Ising model on the A15 lattice, with J₁, J₂, J₃, J₄, J₅ and J₆

The infinite A15 lattice has sites (0,0,0), (2,2,2) of type A and (0,2,−1), (2,−1,0), (2,1,0), (0,2,1), (−1,0,2), (1,0,2) of type B, repeated with periods (4,0,0), (0,4,0) and (0,0,4), with metric R² = x² + y² + z². Each site has a spin σ = ±1, and H = Σ J σᵢσⱼ, counting each pair once, with couplings labelled by symmetry class.

class | R² | example | pairs per site
1 | 4 | (2,−1,0) to (2,1,0), B–B | 3/4
2 | 5 | (0,0,0) to (2,1,0), A–B | 3
3 | 6 | (2,1,0) to (0,2,1), B–B | 3
4 | 12 | (0,0,0) to (2,2,2), A–A | 1
5 | 13 | (0,0,0) to (2,3,0), A–B | 3
6 | 14 | (−2,1,0) to (1,0,2), B–B | 6

Bound the ground-state energy per site, E₀, for (J₁, J₂, J₃, J₄, J₅, J₆) = (4, 1, 3, −2, 1, −2), (8, 1, 5, −1, −5, 3), (3, 3, −1, 1, 1, 1) and (6, 2, −4, 2, −1, 2).

With spatial averages C = ⟨σᵢσⱼ⟩, the energy per site is E = (3/4)J₁C₁ + 3J₂C₂ + 3J₃C₃ + J₄C₄ + 3J₅C₅ + 6J₆C₆. An inequality that holds in every state of a small cluster can be averaged over all the cluster's symmetry images. That makes it a linear constraint on these moments in any configuration, periodic or not. Below, a, b, c, … are the values on a cluster's sites, in order, and brackets give the classes of their pairs. Each step adds a constraint that the last optimum violates, and minimizes E again. The steps were picked from a wider search, with the final certificate known.

For (4, 1, 3, −2, 1, −2), E = 3C₁ + 3C₂ + 9C₃ − 2C₄ + 3C₅ − 12C₆. Term by term, E ≥ −32 at the moments (C₁, C₂, C₃, C₄, C₅, C₆) = (−1, −1, −1, 1, −1, 1).
On the triangle a (2,1,0), b (0,−2,1), c (3,0,2) [ac in class 3; ab, bc in 6], ⟨(a−b+c)²⟩ = 3 + 2C₃ − 4C₆ ≥ 1, as the sum is odd, so L₁ = 1 + C₃ − 2C₆ ≥ 0. It was −2 at the last optimum; now linear programming gives E ≥ −20 at (−1, −1, −1, 1, −1, 0).
On the triangle a (0,0,0), b (2,1,0), c (3,0,2) [ab in 2; bc in 3; ac in 5], (a+b+c)² ≥ 1 gives L₂ = 1 + C₂ + C₃ + C₅ ≥ 0. It was −2; now E ≥ −14 at (−1, −1, −1, 1, 1, 0).
On (2,1,0), (0,2,1), (1,0,2) [all pairs in class 3], (a+b+c)² ≥ 1 gives L₃ = 1 + 3C₃ ≥ 0. It was −2, but (−1, −1, −1/3, 1, 1/3, 1/3) still reaches −14.
On (2,−1,0), (2,1,0), (−1,0,2) [ab in 1; ac, bc in 6], (a+b−c)² ≥ 1 gives L₄ = 1 + C₁ − 2C₆ ≥ 0. It was −2/3; now E ≥ −12 at (−1/3, −1, −1/3, 1, 1/3, 1/3).
On a (2,−1,0), b (0,0,0), c (2,1,0), d (1,0,2), e (3,0,2) [ac, de in 1; ab, bc, bd in 2; ad, ae, cd, ce in 3; be in 5], ⟨(a+b+c+d+e)²⟩ = 5 + 4C₁ + 6C₂ + 8C₃ + 2C₅ ≥ 1, so L₅ = 2 + 2C₁ + 3C₂ + 4C₃ + C₅ ≥ 0. It was −8/3, but (−1/3, 1/3, −1/3, 1, −1, 1/3) still reaches −12.
On (0,0,0), (2,1,0), (2,−2,2) [ab in 2; ac in 4; bc in 5], (b+c−a)² ≥ 1 gives L₆ = 1 − C₂ − C₄ + C₅ ≥ 0. It was −4/3; now E ≥ −11 at (0, −1/2, 0, 1, −1/2, 1/2).
The certificate is E + 11 = (9/2)L₁ + (3/2)L₂ + (3/2)L₄ + (3/4)L₅ + (3/4)L₆ + (5/4)(1 − C₄), in which no term is negative. From above, a search of periodic cells suggests σ = +1 only at (−1,0,−2), (2,2,−2), (2,−1,0), (0,0,0), (4,0,0), (0,4,0), (0,2,1), (2,−2,2), (5,0,2), (−2,2,2), (2,2,2), (0,−2,3), (0,0,4), (2,1,4), with periods (4,4,4), (4,−4,4), (−4,4,4) (32-site cell). Per cell 12 of 24, 72 of 96, 48 of 96, 0 of 32, 72 of 96 and 48 of 192 pairs are antiparallel, which matches the optimum, so E₀ = −11.
Relative to the ordering energy (a uniformly random configuration’s energy minus this one’s), 11, the gap went 191%, 82%, 27%, 27%, 9.1%, 9.1%, 0, and dropping one constraint reopens it to 45% (L₁), 9.1% (L₂), 27% (L₄), 9.1% (L₅) or 9.1% (L₆). For general couplings the multipliers are (12J₃ − 3J₁ − 6J₂ − 6J₅ − 12J₆)/8 on L₁, (18J₂ + 18J₅ − 3J₁ − 12J₃ − 12J₆)/8 on L₂, (3J₁ + 6J₂ − 12J₃ + 6J₅ − 12J₆)/8 on L₄, (3J₁ − 6J₂ + 12J₃ − 6J₅ + 12J₆)/16 on L₅, (3J₁ − 30J₂ + 12J₃ + 18J₅ + 12J₆)/16 on L₆ and (30J₂ − 3J₁ − 12J₃ − 16J₄ − 18J₅ − 12J₆)/16 on (1 − C₄). Varying J₆ alone, the proof holds for −3 ≤ J₆ ≤ −1. Below −3 the structure is beaten by σ = +1 on type A and σ = −1 on type B, with moments (1, −1, 1, 1, −1, 1). Above −1 it is beaten by σ = −1 only at (3,0,−2), (0,2,−1), (2,−1,0), (0,2,1), (1,0,2), (2,1,4), with periods (4,0,0), (0,4,4), (0,4,−4) (16-site cell), with moments (−1/3, 0, −1/3, 1, 0, 1/3).

For (8, 1, 5, −1, −5, 3), E = 6C₁ + 3C₂ + 15C₃ − C₄ − 15C₅ + 18C₆. With L₁ to L₆, E ≥ −134/3 at (−1, 1/9, −1/3, 1, 1, −1).
On (0,0,0), (2,3,0), (3,0,2) [ab, ac in 5; bc in 6], (b+c−a)² ≥ 1 gives L₇ = 1 − 2C₅ + C₆ ≥ 0. It was −2; now E ≥ −254/9 at (−1, 4/9, −1/3, 5/9, 0, −1).
On a (2,−1,0), b (2,1,0), c (0,2,1), d (1,0,2), e (3,0,2) [ab, de in 1; ad, ae, bc, bd, be, cd in 3; ac, ce in 6], ⟨(a+b+c+d+e)²⟩ = 5 + 4C₁ + 12C₃ + 4C₆ ≥ 1, so L₈ = 1 + C₁ + 3C₃ + C₆ ≥ 0. It was −2; now E ≥ −64/3 at (−1, −4/9, 1/3, 1, 0, −1).
On a (0,2,−1), b (2,−1,0), c (0,0,0), d (−1,0,2), e (2,2,2) [ac, bc, cd in 2; ce in 4; ae, be, de in 5; ab, ad, bd in 6], ⟨(a+b+c+d−e)²⟩ = 5 + 6C₂ − 2C₄ − 6C₅ + 6C₆ ≥ 1, so L₉ = 2 + 3C₂ − C₄ − 3C₅ + 3C₆ ≥ 0. It was −10/3; now E ≥ −18 at (−1, 0, 1/3, −1, 0, −1).
On a (0,0,0), b (2,1,0), c (2,3,0), d (0,2,1), e (1,0,2), f (3,0,2), g (0,2,3) [bc, dg, ef in 1; ab, ad, ae in 2; bd, be, bf, cd, de, eg in 3; ac, af, ag in 5; bg, ce, cf, cg, df, fg in 6], ⟨(b+c+d+e+f+g−a)²⟩ = 7 + 6C₁ − 6C₂ + 12C₃ − 6C₅ + 12C₆ ≥ 1, so L₁₀ = 1 + C₁ − C₂ + 2C₃ − C₅ + 2C₆ ≥ 0. It was −4/3; now E ≥ −14 at (−1/5, −2/5, −1/5, −1, 2/5, −1/5).
On a (0,0,0), b (2,1,0), c (0,2,1), d (1,0,2), e (2,2,2) [ab, ac, ad, be, ce, de in 2; bc, bd, cd in 3; ae in 4], ⟨(a+b+c+d+e)²⟩ = 5 + 12C₂ + 6C₃ + 2C₄ ≥ 1, so L₁₁ = 2 + 6C₂ + 3C₃ + C₄ ≥ 0. It was −2; now E ≥ −13 at (−8/15, −7/30, −1/5, 0, 17/30, 2/15).
The certificate is E + 13 = 3L₇ + (3/2)L₈ + (3/2)L₉ + (9/2)L₁₀ + (1/2)L₁₁. Take σ = −1 only at (3,0,−2), (0,−2,−1), (0,2,−1), (0,0,0), (2,3,0), (2,5,0), (2,−2,2), (1,0,2), (3,0,2), (2,2,2), (3,4,2), (0,0,4), (2,3,4), (2,5,4), (0,−2,5), (0,2,5), with periods (4,0,0), (0,8,0), (0,0,8) (32-site cell). Per cell 12 of 24, 56 of 96, 64 of 96, 16 of 32, 24 of 96 and 96 of 192 pairs are antiparallel, and the moments are (0, −1/6, −1/3, 0, 1/2, 0), so E₀ = −13.
Relative to the ordering energy, 13, the gap went 244%, 117%, 64%, 38%, 7.7%, 0, and dropping one constraint reopens it to 15% (L₇), 1.5% (L₈), 42% (L₉), 38% (L₁₀) or 7.7% (L₁₁). The simpler choice of σ = +1 only where y ≡ 1 mod 2 (8-site cell) has moments (1, 1/3, −1/3, 1, 1/3, −1/3), so the certificate's nonzero terms are L₈ = 2/3 and L₁₁ = 4, and it lies (3/2)·(2/3) + (1/2)·4 = 3 above the lower bound.

For (3, 3, −1, 1, 1, 1), E = (9/4)C₁ + 9C₂ − 3C₃ + C₄ + 3C₅ + 6C₆. With L₁ to L₁₁, E ≥ −259/12 at (−1, −7/9, 1, −1/3, −1, −1).
On (0,0,0), (−2,1,0), (1,0,2) [ab, ac in 2; bc in 6], (a+b+c)² ≥ 1 gives L₁₂ = 1 + 2C₂ + C₆ ≥ 0. It was −14/9; now E ≥ −61/4 at (−1, 0, 1, −1, −1, −1).
On (2,−1,0), (2,1,0), (1,0,2) [ab in 1; ac, bc in 3], (a+b−c)² ≥ 1 gives L₁₃ = 1 + C₁ − 2C₃ ≥ 0. It was −2; now E ≥ −95/8 at (−1/2, 0, 1/4, −1, −1, −1).
On the sites of L₇, (a+b+c)² ≥ 1 gives L₁₄ = 1 + 2C₅ + C₆ ≥ 0. It was −2; now E ≥ −253/28 at (−5/7, −5/21, 1/7, −1, −5/21, −11/21).
On (2,−1,0), (0,0,0), (2,1,0) [ac in 1; ab, bc in 2], (a+b+c)² ≥ 1 gives L₁₅ = 1 + C₁ + 2C₂ ≥ 0. It was −4/21; now E ≥ −179/20 at (−3/5, −1/5, 1/5, −1, −1/5, −3/5).
On (0,2,−1), (−2,−1,0), (1,0,2) [all pairs in class 6], (a+b+c)² ≥ 1 gives L₁₆ = 1 + 3C₆ ≥ 0. It was −4/5; now E ≥ −35/4 at (−1/3, −1/3, 1/3, −1, −1/3, −1/3).
On (0,0,0), (2,1,0), (2,2,2) [ab, bc in 2; ac in 4], (a+b+c)² ≥ 1 gives L₁₇ = 1 + 2C₂ + C₄ ≥ 0. It was −2/3; now E ≥ −97/12 at (−1/3, −1/3, 1/3, −1/3, −1/3, −1/3).
On the sites of L₉, ⟨(a+b+c+d+e)²⟩ = 5 + 6C₂ + 2C₄ + 6C₅ + 6C₆ ≥ 1, so L₁₈ = 2 + 3C₂ + C₄ + 3C₅ + 3C₆ ≥ 0. It was −4/3; now E ≥ −27/4 at (−1/3, −1/3, 1/3, −1/3, 1/9, −1/3).
On a (−1,0,−2), b (1,0,−2), c (−2,−1,0), d (2,−1,0), e (0,0,0), f (−2,1,0), g (2,1,0), k (−1,0,2), l (1,0,2), add these lines, whose means follow the arrows:
  2(cf + dg) → 4C₁
  2(ae + be + ce + de + ef + eg + ek + el) → 16C₂
  −(ac + af + bd + bg + ck + dl + fk + gl) → −8C₃
  2(ad + ag + bc + bf + cl + dk + fl + gk) → 16C₆
  2(ak + bl) − 2(cd + fg) → 0, in a further class 7, with R² = 16
Over 2⁹ states the least sum is −12, so L₁₉ = 3 + C₁ + 4C₂ − 2C₃ + 4C₆ ≥ 0. It was −2/3; now E ≥ −13/2 at (0, −1/2, 1/2, 0, −1/6, 0).
The certificate is E + 13/2 = (3/2)L₁₂ + (9/8)L₁₃ + (3/4)L₁₅ + L₁₈ + (3/8)L₁₉. Take σ = −1 only at (2,2,−2), (0,0,0), (4,0,0), (−2,1,0), (2,3,0), (0,4,0), (0,2,1), (2,−2,2), (−1,0,2), (−2,2,2), (2,2,2), (1,4,2), (0,−2,3), (0,0,4), with periods (4,4,4), (4,−4,4), (−4,4,4) (32-site cell). Per cell 12 of 24, 72 of 96, 24 of 96, 0 of 32, 72 of 96 and 96 of 192 pairs are antiparallel, and the moments are (0, −1/2, 1/2, 1, −1/2, 0), so E₀ = −13/2.
Relative to the ordering energy, 13/2, the gap went 232%, 135%, 83%, 39%, 38%, 35%, 24%, 3.8%, 0, and dropping one constraint reopens it to 12% (L₁₂), 12% (L₁₃), 6.4% (L₁₅), 15% (L₁₈) or 3.8% (L₁₉). The simpler choice of σ = +1 on type A and σ = −1 on type B has moments (1, −1, 1, 1, −1, 1), so the certificate's nonzero term is L₁₉ = 2, and it lies (3/8)·2 = 3/4 above the lower bound.

For (6, 2, −4, 2, −1, 2), E = (9/2)C₁ + 6C₂ − 12C₃ + 2C₄ − 3C₅ + 12C₆. With L₁ to L₁₉, E ≥ −89/6 at (1, −1/6, 1, −2/3, 1/3, −1/3).
On (−2,1,0), (0,2,1), (1,0,2) [ab, bc in 3; ac in 6], (a−b+c)² ≥ 1 gives L₂₀ = 1 − 2C₃ + C₆ ≥ 0. It was −4/3; now E ≥ −77/6 at (−1/3, −1/6, 1/3, −2/3, 1/3, −1/3).
On the sites of L₅, ⟨(a+b+c−d−e)²⟩ = 5 + 4C₁ + 2C₂ − 8C₃ − 2C₅ ≥ 1, so L₂₁ = 2 + 2C₁ + C₂ − 4C₃ − C₅ ≥ 0. It was −1/2; now E ≥ −47/4 at (−1/6, 0, 1/3, −1, 1/3, −1/3).
On a (2,2,−2), b (2,−1,0), c (0,0,0), d (4,0,0), e (2,1,0), f (0,2,1), g (4,2,1), k (1,0,2), l (3,0,2), add:
  2ae + ce + ck + de + dl − (bc + bd) − 2(cf + dg) → 0, in class 2
  −(bk + bl + ef + eg + ek + el + fk + gl) → −8C₃
  2(ac + ad) → 4C₄
  −(cl + dk) − 2(ab + af + ag) → −8C₅
  bf + bg + fl + gk → 4C₆
Over 2⁹ states the least sum is −8, so L₂₂ = 2 − 2C₃ + C₄ − 2C₅ + C₆ ≥ 0. It was −2/3; now E ≥ −209/18 at (−1/9, −2/9, 1/3, −5/9, 2/9, −1/3).
On a (−1,0,−2), b (1,0,−2), c (0,2,−1), d (−2,−1,0), e (2,−1,0), f (0,0,0), g (−2,1,0), k (2,1,0), l (0,2,1), m (−1,0,2), o (1,0,2), add:
  2cl + ab + dg + ek + mo → 6C₁
  af + bf + df + ef + fg + fk + fm + fo → 8C₂
  −(ac + bc + cg + ck + gl + kl + lm + lo) → −8C₃
  ae + ak + al + bd + bg + bl + cd + ce + cm + co + dl + do + el + em + go + km → 16C₆
Over 2¹¹ states the least sum is −10, so L₂₃ = 5 + 3C₁ + 4C₂ − 4C₃ + 8C₆ ≥ 0. It was −2/9; now E ≥ −23/2 at (−1/3, 0, 1/3, −1, 0, −1/3).
The certificate is E + 23/2 = 2L₁₆ + (5/4)L₁₇ + (5/4)L₂₀ + (3/2)L₂₁ + (3/4)L₂₂ + (1/2)L₂₃. Take σ = −1 only at (1,0,−2), (0,2,−1), (2,1,0), (2,3,0), (0,2,1), (2,−2,2), (1,0,2), (2,2,2), with periods (4,0,0), (0,4,4), (0,4,−4) (16-site cell). Per cell 8 of 12, 24 of 48, 16 of 48, 16 of 16, 24 of 48 and 64 of 96 pairs are antiparallel, which matches the optimum, so E₀ = −23/2.
Relative to the ordering energy, 23/2, the gap went 29%, 12%, 2.2%, 0.97%, 0, and dropping one constraint reopens it to 0.26% (L₁₇), 4.3% (L₂₀), 0.87% (L₂₁), 2.2% (L₂₂) or 0.97% (L₂₃). Dropping just L₁₆ costs nothing. As C₃ = 1/3 + (1/6)L₁₆ − (1/2)L₂₀, any configuration within ε of E₀ has 1/3 − (2/5)ε ≤ C₃ ≤ 1/3 + (1/12)ε.

The searches whose results were kept took 2 s.